An organic radical with 13 nuclei, in a field

An electron spin 1/2 has H = 200 Sᶻ + Σ A S·I (model values, MHz) with 3 × ¹⁹F (I = 1/2, A = 50), 6 × ¹⁴N (I = 1, A = 10), 2 × ¹H (I = 1/2, A = 1) and 2 × ¹⁴N (I = 1, A = −30). Bound the lowest energy E at M = Sᶻ + Σ Iᶻ = −8, 0 and 8.

Bounds are rounded outwards (lower ones down, upper ones up), and the pieces' minima and the coefficients in Hψ/ψ are rounded down. Gains and percentages come from the printed bounds.

A star of bonds has no sign problem, so by Perron–Frobenius each group's total spin K is maximal in the lowest state, K = (3/2, 6, 1, 2). Give each a piece A S·K + βSᶻ − μm, with m = Sᶻ + Kᶻ. These sum to H − μM if Σβ = 200 + 3μ, and then E ≥ μM + the sum of their minima. Their lower Breit–Rabi levels are −A/4 − μm − ½√(A²(K+½)² + 2Aβm + β²), or AK/2 ± β/2 − μm in the stretched states m = ±(K+½). With μ = 0, β = (166, 31, 3, 0) gives E ≥ −128.858 − 48.858 − 2.138 − 30.000 = −209.854 at every M.

Barta's bound is E ≥ min Hψ/ψ for any ψ > 0, with the off-diagonal elements made negative. View a group as 2K qubits with n up, and take ψ = Π zⁿ. To the diagonal energy, flip-flops add −Σ|A|z(2K − n)/2 with the electron up, and −Σ|A|n/(2z) with it down.

M = −8. The basis state Sᶻ = −1/2, Kᶻ = (3/2, −6, −1, −2) gives E ≤ −(200 + 50×3/2 − 10×6 − 1×1 + 30×2)/2 = −137. With μ = −18.87 the minima are:
  A = 50, β = 150.69, at m = 0: −12.5 − ½√(100² + 150.69²) ≥ −102.927
  A = 10, β = 62.8, at m = −13/2 (stretched): 30 − 31.4 − 122.655 ≥ −124.055
  A = 1, β = −17.8, at m = −3/2 (stretched): 0.5 + 8.9 − 28.305 ≥ −18.905
  A = −30, β = −52.3, at m = −3/2: 7.5 − 28.305 − ½√(75² − 4707 + 52.3²) ≥ −51.027
So E ≥ −102.927 − 124.055 − 18.905 − 51.027 + 150.96 = −145.954. With z = (2.42, 0.165, 0.0143, 0.298), Hψ/ψ is at least:
  electron up, Σn = 2: −147.295 + 85.5n₁ + 5.825n₂ + 0.507n₃ − 10.53n₄, least at (0, 0, 0, 2): −168.355
  electron down, Σn = 3: −62 − 35.331n₁ − 35.304n₂ − 35.466n₃ − 35.336n₄, least at (0, 0, 2, 1): −168.268
So E ≥ −168.355 by Barta. Diagonalizing 29 states certifies [−145.7712, −145.7711], with ⟨Kᶻ⟩ ≈ (1.38, −5.95, −1.00, −1.97).

M = 0. The basis state Sᶻ = −1/2, Kᶻ = (3/2, 2, −1, −2) gives E ≤ −(200 + 50×3/2 + 10×2 − 1×1 + 30×2)/2 = −177. With μ = −4 the minima are:
  A = 50, β = 101.4, at m = 1: −12.5 + 4 − ½√(100² + 10140 + 101.4²) ≥ −95.710
  A = 10, β = 106.1, at m = 3/2: −2.5 + 6 − ½√(65² + 3183 + 106.1²) ≥ −64.811
  A = 1, β = −2.9, at m = −1/2: −0.25 − 2 − ½√(1.5² + 2.9 + 2.9²) ≥ −4.092
  A = −30, β = −16.6, at m = −5/2 (stretched): −30 + 8.3 − 10 ≥ −31.700
So E ≥ −95.710 − 64.811 − 4.092 − 31.700 = −196.313. With z = (2.2, 2.2, 1, 1), Hψ/ψ is at least:
  electron up, Σn = 10: −296 + 80n₁ + 16n₂ + n₃, least at (0, 4, 2, 4): −230
  electron down, Σn = 11: −62 − 36.364n₁ − 7.273n₂ − n₃, least at (3, 8, 0, 0): −229.276
So E ≥ −230 by Barta. Diagonalizing 120 states certifies [−187.284, −187.283], with ⟨Kᶻ⟩ ≈ (1.40, 2.00, −1.00, −1.94).

M = 8. The basis state Sᶻ = −1/2, Kᶻ = (3/2, 6, 1, 0) gives E ≤ −(200 + 50×3/2 + 10×6 + 1×1)/2 = −168. With μ = 13 the minima are:
  A = 50, β = 96, at m = 1: −12.5 − 13 − ½√(100² + 9600 + 96²) ≥ −110.377
  A = 10, β = 3, at m = 11/2: −2.5 − 71.5 − ½√(65² + 330 + 3²) ≥ −107.779
  A = 1, β = 12, at m = 1/2: −0.25 − 6.5 − ½√(1.5² + 12 + 12²) ≥ −13.040
  A = −30, β = 128, at m = 1/2: 7.5 − 6.5 − ½√(75² − 3840 + 128²) ≥ −66.397
So E ≥ −110.377 − 107.779 − 13.040 − 66.397 + 104 = −193.593. With z = (3.45, 21.3, 222, 8.42), Hψ/ψ is at least:
  electron up, Σn = 18: −2201.95 + 111.25n₁ + 111.5n₂ + 111.5n₃ + 111.3n₄, least at (3, 11, 0, 4): −196.5
  electron down, Σn = 19: −62 − 32.247n₁ − 5.235n₂ − 0.503n₃ + 13.218n₄, least at (3, 12, 2, 2): −196.131
So E ≥ −196.5 by Barta. Diagonalizing 29 states certifies [−179.342, −179.341], with ⟨Kᶻ⟩ ≈ (1.46, 5.98, 1.00, 0.02).

Each bound's distance from the upper end of E's enclosure, relative to that end's gain below the basis state. The last two bounds optimize a log ψ that is quadratic in the n's:
M | gain | pieces | Barta | quadratic, lower | quadratic, upper
−8 | 8.7711 | 2.1% | 257% | −145.784 (0.15%) | −145.7687 (0.027%)
0 | 10.283 | 88% | 415% | −190.34 (30%) | −187.205 (0.76%)
8 | 11.341 | 126% | 151% | −180.55 (11%) | −179.331 (0.088%)